How much frustration a ferromagnet on an eight-coordinated hexagonal net survives, J = (J₁, −0.5, −1)

Spins 1/2 sit on an infinite eight-coordinated hexagonal net. Its 3D cell has six sites (A1 to A6), and A6(0,1,0) is A6 shifted by (0,1,0) cells. Each cell's 24 bonds form three symmetry classes:
class 1, J₁ > 0: A1–A5, A1–A6(0,1,0), A2–A4(−1,−1,0), A2–A6, A3–A4, A3–A5(1,0,1) (making chains)
class 2, J₂ = −0.5: A1–A4, A1–A4(0,0,−1), A2–A5, A2–A5(0,0,1), A3–A6, A3–A6(0,0,1) (making chains)
class 3, J₃ = −1: A1–A2, A1–A2(1,1,0), A1–A3(0,0,−1), A1–A3(0,1,−1), A2–A3, A2–A3(−1,0,0), A4–A5(0,0,1), A4–A5(1,1,1), A4–A6, A4–A6(0,1,0), A5–A6, A5–A6(−1,0,0) (making separate nets)
H = Σ J Sᵢ·Sⱼ counts each bond once, with ħ = 1. Bound J₁*, the largest J₁ at which the fully polarized state is a ground state.

Bounds are rounded outwards (lower ones down, upper ones up), and a tiny safety margin can shift even round values. Gaps and percentages come from the printed bounds.

Let p₁, p₂, p₃ average the singlet projector Π = 1/4 − S·S by class. A cell's energy exceeds the polarized state's by −6J₁p₁ + 3p₂ + 12p₃. Three spins obey aΠ₁₂ + bΠ₂₃ ≥ Π₁₃/(1/a + 1/b) for a, b > 0, like conductances in series. The path A1–A4(0,0,−1)–A5 spans a class-1 bond. Sharing each ferromagnetic coupling among that path's symmetry copies gives 1/2 to its one class-2 bond and 2 to its one class-3 bond. So J₁* ≥ 1/(2 + 1/2) = 2/5.

To test a magnon, tilt the spins by small angles proportional to u = 0, 0, 0, 1, 1, 1 on A1, A2, A3, A4, A5, A6 in every cell. A bond's Π is then proportional to (Δu)², and by class Σ(Δu)² is 6 × 1² = 6, 6 × 1² = 6 and 0. So J₁* ≤ (0.5 × 6)/6 = 1/2 = 0.5.

Each of these optimized states lies below the polarized one for J₁ over its entry, by interval arithmetic.
state | J₁* ≤
six unentangled spins, repeated by (1,0,0) (0,1,0) (0,0,1), with p₁ = 0.50 | 0.501
one 16-site and one 8-site cluster, repeated by (1,2,0) (1,0,1) (1,0,−1), with p₁ = 0.56 | 0.471
one 12-site cluster joined by three 4-site gates, repeated by (1,1,−1) (1,0,0) (0,1,1), with p₁ = 0.57 | 0.462
A search for compact bound states of two, three or four magnons found none that beats one magnon.

Spread the coefficients of −6J₁p₁ + 3p₂ + 12p₃ over a cluster to make an operator W, perhaps with added terms whose weights cancel over equivalent places. If W ≥ 0, then summing its symmetry copies shows that no state lies below the polarized one, so J₁* ≥ J₁. Here are six of 50 clusters tried with tuned weights, each the best trade-off of bound and simplicity in its size range, except IV, picked as a weaker contrast:
I, a class-1 bond with two of its twelve neighbours: A1, A5, A2, A4(0,0,−1)
II, a square with four of its 16 neighbours: A1, A2, A6, A4, A3, A5, A6(0,1,0), A2(1,1,0)
III, A1 with its eight neighbours and two further sites: A1, A4, A4(0,0,−1), A5, A6(0,1,0), A3(0,0,−1), A2(1,1,0), A2, A3(0,1,−1), A6, A5(1,1,0)
IV, a square with eight of its 16 neighbours: A1, A2, A5(0,0,1), A4, A3, A6, A5, A1(0,0,1), A3(0,0,−1), A6(0,0,1), A2(0,0,1), A4(0,0,−1)
V, A1 with its eight neighbours and four further sites: A1, A4, A4(0,0,−1), A5, A6(0,1,0), A3(0,0,−1), A2(1,1,0), A2, A3(0,1,−1), A6, A5(1,1,0), A3, A2(1,1,−1)
VI, a class-2 bond with ten of its twelve neighbours and two further sites: A1, A4, A2, A6, A3, A5, A6(0,1,0), A2(1,1,0), A1(0,0,1), A4(0,0,−1), A3(0,1,−1), A5(1,1,1), A3(0,1,0), A5(1,1,0)
The table has the best J₁ at which a search by Newton's method certified each, to 0.001, with the number of free weights in brackets.
cluster | sites | equal weights | tuned weights | added pair terms | added four-site terms | gap relative to 0.462 | seconds
I | 4 | 0.399 | none free | none free | none free | 14% | <0.1
II | 8 | 0.363 | 0.414 (5) | 0.418 (6) | 0.419 (9) | 9.3% | 0.5
III | 11 | 0.396 | 0.424 (8) | 0.427 (14) | 0.428 (68) | 7.4% | 24
IV | 12 | 0.384 | 0.405 (10) | 0.405 (22) | not run | 12% | 5
V | 13 | 0.416 | 0.426 (11) | 0.431 (22) | not run | 6.7% | 16
VI | 14 | 0.410 | 0.426 (13) | 0.431 (28) | not run | 6.7% | 26

At J₁ = 0.42, number the sites of III from 1 to 11 and share out these weights evenly:
Π, class 1, total −2.52: −1.7 over 1–4, 1–5; −0.4 over 2–7, 3–6; −0.42 over 8–10, 9–11
Π, class 2, total 3: 1.3 over 1–2, 1–3; 1.1 over 4–8, 5–9; 0.6 over 6–10, 7–11
Π, class 3, total 12: 3.8 over 1–6, 1–7; 3.2 over 1–8, 1–9; 2.1 over 2–5, 3–4; 0.1 over 2–10, 3–11; 2.8 over 4–10, 5–11
Interval Cholesky factorization proves W ≥ 0.015 outside the polarized multiplet, where it vanishes, so J₁* ≥ 0.42. The table's 0.424 comes from a separate certificate at that J₁, with the weights tuned to seven decimals.

The best lower bound is the table's entry for V with added pair terms, whose certificate isn't printed. So 0.431 ≤ J₁* ≤ 0.462. Cluster V closes 50% of the distance from 0.4 to 0.462. The softest single magnon found would put the threshold at 0.500, which the state of one 12-site cluster joined by three 4-site gates proves too high by at least 0.038.